How much do the electrons of U³¹⁺ repel?

The uranium ion U³¹⁺ has 61 electrons and a fixed nucleus, with H = Σᵢ(−½∇ᵢ² − 92/rᵢ) + W (continuum, nonrelativistic, atomic units), where W sums 1/rᵢⱼ over 1830 pairs. Bound ⟨W⟩ and ⟨Σ1/rᵢ⟩ in an exact ground state, of energy E.

Bounds are rounded outwards (lower ones down, upper ones up). The gap and percentages come from the printed numbers.

The Hartree–Fock determinant [Kr] 4d¹⁰ 4f¹⁴ 5s ²S gives E ≤ −25240. So for any number t, a lower bound L on H + tW gives, in the ground state, t⟨W⟩ ≥ L − E ≥ L + 25240. Smearing the 61 electrons to Gaussians of width s lowers their repulsion, and their difference from a screening charge (charges q shaped like exp(−r²/a²)) has a positive Coulomb energy. Dropping that square gives Onsager's inequality W ≥ Σᵢu(rᵢ) − D, with u(r) = maxₛ[Σq erf(r/√(a² + s²))/r − 1/(√(2π)s)] and D = ΣΣqq′/√(π(a² + a′²)). That leaves independent electrons, whose lowest levels we add up. At t = 0, (q, a) = (1.7, 0.016), (6.3, 0.046), (16.2, 0.12), (36.3, 0.3) gives D ≤ 7577.63 (the unrounded sum of self-energies near 72.1, 344, 872, 1752 and cross terms near 248, 257, 232, 896, 850, 2054). At a few radii, with one term for each Gaussian and the smeared electron's self-energy last, adding the terms as rounded:

r | best s | u(r) | screened charge 92 − ru
0.01 | 0.011 | 91 + 148 + 151 + 136 − 36 = 490 | 87.1
0.03 | 0.017 | 53 + 129 + 148 + 136 − 23 = 443 | 78.7
0.1 | 0.036 | 17.0 + 62.0 + 120.0 + 130.8 − 11.1 = 318.7 | 60.1
0.3 | 0.086 | 5.7 + 21.0 + 53.8 + 99.9 − 4.6 = 175.8 | 39.3
1 | 0.39 | 1.70 + 6.30 + 16.19 + 36.15 − 1.02 = 59.32 | 32.7

Lower bounds on the filled levels of −½∇² − 92/r + u are 1s² −3757.38, 2s² −685.59, 2p⁶ −666.44, 3s² −199.27, 3p⁶ −189.56, 3d¹⁰ −171.04, 4s² −74.80, 4p⁶ −70.19, 4d¹⁰ −61.47, 4f¹⁴ −49.29, 5s −38.04, so E ≥ −18044.42 − 7577.63 ≥ −25623. That gap, 383 or 1.5% of the upper bound's size, gets divided by t, so t can't be small, while a large t distorts the atom.

The ground state's kinetic energy is |E| (virial theorem), so rescaling it gives the sharper 2|E| − t⟨W⟩ ≤ 2√(|E||L|). As |E| − √(|E||L|) grows with |E| here, 25240 may stand for |E|. The table shows both versions.

t | L | ⟨W⟩, plain | ⟨W⟩, rescaled
−1 | −34026 | ≤ 8786 | ≤ 8132
−0.95 | −33546 | ≤ 8744 | ≤ 8123
−0.7 | −31238 | ≤ 8569 | ≤ 8113
−0.5 | −29504 | ≤ 8528 | ≤ 8196
−0.3 | −27872 | ≤ 8774 | ≤ 8556
−0.2 | −27095 | ≤ 9275 | ≤ 9111
−0.1 | −26345 | ≤ 11050 | ≤ 10932
0.1 | −24928 | ≥ 3120 | ≥ 3129
0.2 | −24264 | ≥ 4880 | ≥ 4928
0.3 | −23631 | ≥ 5363 | ≥ 5451
0.5 | −22484 | ≥ 5512 | ≥ 5671
0.7 | −21512 | ≥ 5325 | ≥ 5538
1 | −20356 | ≥ 4884 | ≥ 5146

At t = −0.7, with u and D multiplied by 0.3, (q, a) = (1.6, 0.015), (6.6, 0.044), (16.3, 0.11), (36.3, 0.22) gives 0.3D ≤ 2873.60 (the unrounded sum of self-energies near 20.4, 118, 289, 717 and cross terms near 76.9, 79.5, 89.2, 307, 361, 814) and, per electron, the lower bounds 1s² −4067.57, 2s² −927.87, 2p⁶ −921.17, 3s² −375.46, 3p⁶ −371.61, 3d¹⁰ −364.36, 4s² −198.15, 4p⁶ −195.97, 4d¹⁰ −191.89, 4f¹⁴ −186.31, 5s −122.51, so H + tW ≥ −28363.95 − 2873.60 ≥ −31238. Hence ⟨W⟩ ≤ 2(25240 − √(25240 × 31238))/(−0.7) ≤ 8113.

At t = 0.5, with u and D multiplied by 1.5, (q, a) = (3.4, 0.022), (13, 0.081), (21, 0.23), (22.4, 0.63) gives 1.5D ≤ 8663.85 (the unrounded sum of self-energies near 314, 1249, 1147, 477 and cross terms near 891, 523, 204, 1895, 776, 1187) and, per electron, the lower bounds 1s² −3604.08, 2s² −574.68, 2p⁶ −548.36, 3s² −126.63, 3p⁶ −114.49, 3d¹⁰ −91.21, 4s² −25.17, 4p⁶ −20.38, 4d¹⁰ −11.69, 5s² −3.66, 5p⁶ −2.47, 4f⁷ −1.16, so H + tW ≥ −13819.76 − 8663.85 ≥ −22484. Hence ⟨W⟩ ≥ 2(25240 − √(25240 × 22484))/0.5 ≥ 5671.

So 5671 ≤ ⟨W⟩ ≤ 8113, around the determinant's 7349. The width is 33% of that value and 6.4 times the energy gap, and rescaling removed 19% of the plain interval. The virial theorem also gives 92⟨Σ1/rᵢ⟩ = ⟨W⟩ + 2|E|, so ⟨Σ1/rᵢ⟩ is between (5671 + 50480)/92 ≥ 610 and (8113 + 51246)/92 ≤ 646. The determinant has 2 × 91.4 + 2 × 21.7 + 6 × 21.7 + 2 × 8.6 + 6 × 8.5 + 10 × 8.5 + 2 × 3.9 + 6 × 3.8 + 10 × 3.7 + 14 × 3.5 + 1 × 2.0 ≈ 628, subshell by subshell. The ratio of repulsion to nuclear attraction, ⟨W⟩/(⟨W⟩ + 2|E|), lies between 0.099 and 0.139.